Weighted cluster bounds for the Hubbard model of poly(azomethine)

An infinite chain of CHN units is modelled by one π orbital on each of the sites A (carbon); B (imine nitrogen). Each cell's bonds, with the far end's cell offset in brackets, are of two types:
  α: A–B, with t = 2.6
  β: B–A(1), with t = 2.2
Each site has two bonds.

  H = −Σ_bonds t T_ij + Σ_sites [(U/2) q_i² + ε q_i],

with T_ij = Σ_σ (c†_iσ c_jσ + h.c.) and q_i = n_i − 1. Here U = 5; ε = 0 on A; ε = −1.2 on B. Energies are in eV. There is n = 1 electron per site, and e is the ground-state energy per site. How well do clusters of 2 to 8 sites, and stars, bound e from below?

Bounds are rounded outwards (lower ones down, upper ones up), and levels are rounded down unless marked “about”. Unless stated otherwise, gaps and percentages come from the printed numbers.

Single bonds. Sharing each site's terms equally among its bonds writes H as a sum of two-site operators h.
  α, 1 per cell (1 = A, 2 = B): h = −2.6 T_12 + 1.25(q_1² + q_2²) − 0.6 q_2. Its covalent and two ionic singlets form [[0, −2.6√2, −2.6√2], [−2.6√2, 3.1, 0], [−2.6√2, 0, 1.9]]. With N = 0 to 4 electrons the lowest levels are 3.1, 1.55 − 0.1√685 ≥ −1.0673, −4.1191, 0.95 − 0.1√685 ≥ −1.6673 and 1.9.
  β, 1 per cell (1 = B, 2 = A): h = −2.2 T_12 + 1.25(q_1² + q_2²) − 0.6 q_1. Its covalent and two ionic singlets form [[0, −2.2√2, −2.2√2], [−2.2√2, 1.9, 0], [−2.2√2, 0, 3.1]]. The levels are 3.1, 1.55 − 0.1√493 ≥ −0.6704, −3.3466, 0.95 − 0.1√493 ≥ −1.2704 and 1.9.
The minima add, so e ≥ [−4.1191 − 3.3466]/2 ≥ −3.7329.

Stars. Give each site its own terms, with μ = −0.5, and half of each of its bonds. Its neighbours then enter through a single orbital 2, with hopping ½√(Σt²).
  A: Σt² = 2.6² + 2.2², so h = −√2.9 T_12 + 2.5 q_1² + 0.5 q_1, with lowest levels 2, 1 − 0.1√390 ≥ −0.9749, −2.3949, 1.5 − 0.1√515 ≥ −0.7694 and 3 for N = 0 to 4.
  B: Σt² = 2.6² + 2.2², so h = −√2.9 T_12 + 2.5 q_1² − 0.7 q_1, with lowest levels 3.2, 1.6 − 0.1√546 ≥ −0.7367, −2.4111, 0.9 − 0.1√371 ≥ −1.0262 and 1.8 for N = 0 to 4.
So e ≥ [−2.3949 − 2.4111]/2 = −2.4030.

Upper bounds come from trial states. Uncorrelated sites, filled at random so as to minimize just the on-site terms, have energy 0. A Hartree–Fock state (local spins up to 0.14, hardly any net spin) gives e ≤ −1.8873. Matrix-product states of bond dimension 16, 40 and 100 give e ≤ −2.0628, −2.0671 and −2.0672. A gap is the distance from a lower bound to −2.0672, relative to the energy 2.0672 gained over the uncorrelated sites.

Anderson's clusters. Averaging a ground state over the lattice's symmetries keeps its energy and gives equivalent terms equal means. So if a cluster operator h has the same total coefficient, for each type of term, as one cell of H − μ Σ q_i, then 2e = ⟨h⟩, which is at least the lowest level λ of h over all sectors of particle number and Sᶻ. Each bound has its own best μ, and a cluster's means refer to a mixture of the lowest states of h with the right density. The table gives the lower bound on e when each total is shared equally, and when the shares are optimized. Sites are named by position, so B1 is site B of cell 1.
row | sites | bonds | largest sector | equal weights | optimized | gap | seconds
(a) | A0 B0 A1 | 1α 1β | 9 | −2.4634 | −2.4530 | 19% | <0.1
(b) | A0 B0 A1 B1 | 2α 1β | 36 | −2.4213 | −2.3559 | 14% | <0.1
(c) | A0 B0 A1 B1 A2 | 2α 2β | 100 | −2.3055 | −2.1865 | 5.8% | 0.2
(d) | A0 B0 A1 B1 A2 B2 | 3α 2β | 400 | −2.2690 | −2.1738 | 5.2% | 0.4
(e) | A0 B0 A1 B1 A2 B2 A3 | 3α 3β | 1225 | −2.2368 | −2.1210 | 2.6% | 1
(f) | A0 B0 A1 B1 A2 B2 A3 B3 | 4α 3β | 4900 | −2.2086 | −2.1170 | 2.4% | 20
Optimized, (c) with 5 sites beats every equal-weight row.

Number the sites as listed, from 1. Row (a) has bonds α 12, β 23. Its optimized weights, at μ = −1.25, round to
  h = −2.6 T_12 − 2.2 T_23 + 1.83 q_1² + 0.67 q_3² + 2.5 q_2² + 0.05 q_2 + 0.69 q_1 + 0.56 q_3.
With 0, 1, 2, … electrons the lowest levels are about 3.70, −1.42, −4.905, −4.906, −3.77, 0.57, 6.30. The proved minimum gives e ≥ −4.9061/2 ≥ −2.4531. A separate certificate, not shown, has less rounded coefficients, and its own minimum over all particle numbers gives −2.4530.

Row (c) has bonds α 12 34, β 23 45. Its optimized weights, at μ = −0.54, round to
  h = −0.77 T_12 − 1.83 T_34 − 1.51 T_23 − 0.69 T_45 + 0.24 q_1² + 2.34 q_3² − 0.08 q_5² + 1.19 q_2² + 1.31 q_4² − 0.31 q_2 − 0.35 q_4 + 0.02 q_1 + 0.54 q_3 − 0.02 q_5.
The levels are about 5.12, 0.98, −2.16, −3.54, −4.374, −4.373, −4.368, −3.68, −2.63, 0.37, 4.88. The proved minimum gives e ≥ −4.3744/2 = −2.1872. A separate certificate with less rounded coefficients gives −2.1865.

Row (d) has bonds α 12 34 56, β 23 45. Its optimized weights, at μ = −0.23, round to
  h = −0.41 T_12 − 1.82 T_34 − 0.37 T_56 − 1.12 T_23 − 1.08 T_45 + 0.09 q_1² + 1.69 q_3² + 0.72 q_5² + 0.77 q_2² + 1.67 q_4² + 0.06 q_6² − 0.31 q_2 − 0.54 q_4 − 0.12 q_6 − 0.12 q_1 + 0.3 q_3 + 0.05 q_5.
The levels are about 5.74, 1.69, −1.36, −2.71, −3.71, −4.05, −4.348, −4.29, −4.18, −3.44, −2.35, 0.45, 4.26. The proved minimum gives e ≥ −4.3476/2 = −2.1738.

Row (e) has bonds α 12 34 56, β 23 45 67. In its certificate, at μ = −0.56, h is the sum over rows of the coefficient times the average of the operators.
operators | equal share | mean at equal shares (uncertified) | optimized coefficient, rounded
T_ij on α bonds, total −2.6:
  T_12 | 1/3 | 1.68 | −0.29
  T_34 | 1/3 | 1.48 | −1.34
  T_56 | 1/3 | 1.27 | −0.97
T_ij on β bonds, total −2.2:
  T_23 | 1/3 | 0.82 | −0.74
  T_45 | 1/3 | 0.97 | −1.12
  T_67 | 1/3 | 1.31 | −0.34
q_i² on A, total 2.5:
  q_1² | 1/4 | 0.33 | 0.06
  q_3² | 1/4 | 0.36 | 1.25
  q_5² | 1/4 | 0.35 | 1.22
  q_7² | 1/4 | 0.26 | −0.03
q_i² on B, total 2.5:
  q_2² | 1/3 | 0.36 | 0.51
  q_4² | 1/3 | 0.36 | 1.3
  q_6² | 1/3 | 0.36 | 0.69
q_i on B, total −0.64:
  q_2 | 1/3 | 0.07 | −0.13
  q_4 | 1/3 | 0.08 | −0.34
  q_6 | 1/3 | 0.07 | −0.17
q_i on A, total 0.56:
  q_1 | 1/4 | −0.08 | 0
  q_3 | 1/4 | −0.08 | 0.29
  q_5 | 1/4 | −0.07 | 0.29
  q_7 | 1/4 | −0.07 | −0.02
The levels are about 5.08, 1.88, −0.68, −2.19, −3.37, −3.93, −4.240, −4.242, −4.245, −4.01, −3.62, −2.47, −0.92, 1.75, 4.92. The proved minimum gives e ≥ −4.2455/2 ≥ −2.1228. A separate certificate with less rounded coefficients gives −2.1210. Equal weights let ⟨T_67⟩ exceed ⟨T_23⟩ by 0.49, and the optimum brings both to about 1.00.

Reweighting (e) gains 0.1158, or 68% of its gap at equal weights. By the unrounded bounds of separate runs, reweighting only T_ij gives 33% of that gain, only q_i² gives 8% and only q_i gives under 1%. Reweighting all but T_ij gives 9%, all but q_i² gives 34% and all but q_i gives 88%.

The gap 0.0538 of (e) splits among the terms of H by the difference of their uncertified means:
term | coefficient per site | mean in the bound | in the best trial state | part of the gap
T_ij on α bonds | −1.3 | 1.4327 | 1.5244 | −0.119
T_ij on β bonds | −1.1 | 0.9995 | 0.8245 | 0.193
q_i² on A | 1.25 | 0.3547 | 0.3511 | −0.005
q_i² on B | 1.25 | 0.3622 | 0.3511 | −0.014
q_i on B | −0.6 | 0.0916 | 0.0938 | −0.001

Result: −2.1170 ≤ e ≤ −2.0672 eV, a gap of 2.4%. The lower bound comes from row (f), by a separate certificate that is not shown. The best mean-field energy found, −1.8873, is too high by 0.1799 to 0.2297.